When does the finite-range well (1 − r²)³ first bind in two dimensions, |m| = 1? Pointwise and averaged bounds

Take H = −∇² − g v(r) (ħ = 1, mass ½) in the continuum in two dimensions, with v(r) = (1 − r²)³ for r < 1 and v = 0 beyond. Bound states with |m| = 1 appear at g = g₁, g₂, …. Write the radial function at zero energy as r f, and bound g₁ by iterating from f₀ = 1 − r²/2. Compare the start 1 − r⁴/3, and the case of |m| = 2.

Bounds are rounded outwards (lower ones down, upper ones up), and Temple's parameter ρ is rounded down. Errors and gaps come from the printed numbers.

Let h = Gf be the bounded solution of −h″ − 3h′/r = v f on r ≤ 1 with h′(1) = −2h(1), which joins on to the radial function 1/r outside. G has a positive kernel and eigenvalues 1/gⱼ, so g₁ lies between the extremes of f/Gf for any positive f (Collatz–Wielandt). Put fₙ₊₁ = Gfₙ.

v f₀ = 1 − 7r²/2 + 9r⁴/2 − 5r⁶/2 + r⁸/2
f₁ = 9/160 − r²/8 + 7r⁴/48 − 3r⁶/32 + r⁸/32 − r¹⁰/240
f₀/f₁ has its minimum 1/(9/160) = 160/9 ≈ 17.778 at r = 0, and has its maximum (1/2)/(1/96) = 48 at r = 1.
v f₁ = 9/160 − 47r²/160 + 331r⁴/480 − 77r⁶/80 + 7r⁸/8 − 21r¹⁰/40 + r¹²/5 − 7r¹⁴/160 + r¹⁶/240
f₂ = 2341/967680 − 9r²/1280 + 47r⁴/3840 − 331r⁶/23040 + 77r⁸/6400 − 7r¹⁰/960 + r¹²/320 − r¹⁴/1120 + 7r¹⁶/46080 − r¹⁸/86400
f₁/f₂ has its minimum (9/160)/(2341/967680) = 54432/2341 ≈ 23.252 at r = 0, and has its maximum (1/96)/(43/115200) = 1200/43 ≈ 27.907 at r = 1. Then f₃ and f₄ are found in the same way, but not written out.

G is symmetric, so aᵢ₊ⱼ = ∫₀¹ r³ v fᵢ fⱼ dr depends only on i + j, and each aₖ/aₖ₊₁ is a Rayleigh quotient above g₁.
a₀ = 1/4 − 2/3 + 25/32 − 19/40 + 7/48 − 1/56 = 59/3360 ≈ 0.01755952
a₁ = 163/253440 ≈ 0.0006431503, a₀/a₁ = 31152/1141 ≈ 27.30237
a₂ ≈ 0.00002467204502, a₁/a₂ = 106797600/4096889 ≈ 26.06797
a₃ ≈ 9.553161395×10⁻⁷, a₂/a₃ ≈ 25.82605
a₄ ≈ 3.706801761×10⁻⁸, a₃/a₄ ≈ 25.77198

Temple's inequality needs a number ρ ≤ g₂. Here Tr G = ∫₀¹ r v dr/2 = 1/16 = 0.0625, so g₁ ≤ a₁/a₂ ≤ 26.07 gives g₂ ≥ 1/(1/16 − 1/26.07) ≥ 41.4. With ρ = 41.4, g₁ ≥ (ρaₖ₊₁ − aₖ)/(ρaₖ₊₂ − aₖ₊₁) if the numerator is positive, and k = 0 gives about 0.00906690/0.000378272. The row for fₙ gives the extremes of fₙ₋₁/fₙ, and then Temple's lower and Rayleigh's upper bound from the unrounded moments up to a₂ₙ, each pair with its relative gap.

iterate | least ratio | greatest | gap/g₁ | Temple | Rayleigh | gap/g₁
f₁ | 17.7 | 48.0 | 118% | 23.9 | 26.07 | 8.4%
f₂ | 23.2 | 28.0 | 19% | 25.682 | 25.772 | 0.35%
f₃ | 25.05 | 26.18 | 4.4% | 25.7513 | 25.75631 | 0.019%
f₄ | 25.57 | 25.849 | 1.1% | 25.75512 | 25.755408 | 0.0011%

A validated node count gives 25.7553521 < g₁ < 25.7553522, and g₂ ≈ 106.7. Measured from the middle of that interval, the last step divided the least ratio's error by 3.8 and Rayleigh's by 17. Knowing g₂ ≥ 106 would raise Temple's bound at f₂ to 25.75460, and cut its error from 0.28% to 0.0029%.

Starting instead from f₀ = 1 − r⁴/3:
v f₀ = 1 − 3r² + 8r⁴/3 − r⁸ + r¹⁰/3
f₁ = 11/180 − r²/8 + r⁴/8 − r⁶/18 + r¹⁰/120 − r¹²/504
f₀/f₁ has its minimum 1/(11/180) = 180/11 ≈ 16.364 at r = 0, and has its maximum (2/3)/(1/84) = 56 at r = 1.
v f₁ = 11/180 − 37r²/120 + 41r⁴/60 − 13r⁶/15 + 2r⁸/3 − 17r¹⁰/60 + r¹²/35 + 13r¹⁴/420 − r¹⁶/70 + r¹⁸/504
f₂ = 757/282240 − 11r²/1440 + 37r⁴/2880 − 41r⁶/2880 + 13r⁸/1200 − r¹⁰/180 + 17r¹²/10080 − r¹⁴/7840 − 13r¹⁶/120960 + r¹⁸/25200 − r²⁰/221760
f₁/f₂ has its minimum (11/180)/(757/282240) = 17248/757 ≈ 22.785 at r = 0, and has its maximum (1/84)/(199/475200) = 39600/1393 ≈ 28.428 at r = 1.
a₀ = 1/4 − 1/2 + 7/24 + 1/10 − 17/108 + 1/42 + 1/48 − 1/162 = 1031/45360 ≈ 0.02272928
a₁ = 749/926640 ≈ 0.0008082966, a₀/a₁ = 147433/5243 ≈ 28.11997
a₂ ≈ 0.00003082906, a₁/a₂ ≈ 26.21866
So a₁/a₂ gives g₁ ≤ 26.22, an error of 1.8% instead of 1.2%, and f₁/f₂ lies between 22.7 and 28.5, a gap of 23% instead of 19%.

For |m| = 2, the radial function is r²f, −h″ − 5h′/r = v f with h′(1) = −4h(1), and aᵢ₊ⱼ = ∫₀¹ r⁵ v fᵢ fⱼ dr. From f₀ = 1 − 2r²/3:
v f₀ = 1 − 11r²/3 + 5r⁴ − 3r⁶ + 2r⁸/3
f₁ = 13/480 − r²/12 + 11r⁴/96 − r⁶/12 + r⁸/32 − r¹⁰/210
f₀/f₁ has its minimum 1/(13/480) = 480/13 ≈ 36.923 at r = 0, and has its maximum (1/3)/(1/672) = 224 at r = 1.
v f₁ = 13/480 − 79r²/480 + 107r⁴/240 − 169r⁶/240 + 17r⁸/24 − 389r¹⁰/840 + 643r¹²/3360 − 51r¹⁴/1120 + r¹⁶/210
f₂ = 6809/13547520 − 13r²/5760 + 79r⁴/15360 − 107r⁶/14400 + 169r⁸/23040 − 17r¹⁰/3360 + 389r¹²/161280 − 643r¹⁴/846720 + 51r¹⁶/358400 − r¹⁸/83160
f₁/f₂ has its minimum (13/480)/(6809/13547520) = 366912/6809 ≈ 53.886 at r = 0, and has its maximum (1/672)/(127/7603200) = 79200/889 ≈ 89.089 at r = 1.
a₀ = 1/6 − 13/24 + 67/90 − 19/36 + 4/21 − 1/36 = 11/2520 ≈ 0.004365079
a₁ = 59/1140480 ≈ 0.00005173260, a₀/a₁ = 34848/413 ≈ 84.37772
a₂ ≈ 6.938413×10⁻⁷, a₁/a₂ = 420929600/5645537 ≈ 74.55971
a₃ ≈ 9.656338×10⁻⁹, a₂/a₃ ≈ 71.85346
a₄ ≈ 1.360904×10⁻¹⁰, a₃/a₄ ≈ 70.95532
Tr G² = 11/44800 ≈ 0.00024554 and g₁ ≤ a₁/a₂ ≤ 74.56 allow ρ = 123. Temple's quotient at f₂ is about (4.93888×10⁻⁷)/(7.08278×10⁻⁹), so the moments give 69.73 ≤ g₁ ≤ 70.96, while f₁/f₂ lies between 53.8 and 89.1. These gaps are 1.7% and 50% of the node count's g₁ ≈ 70.44.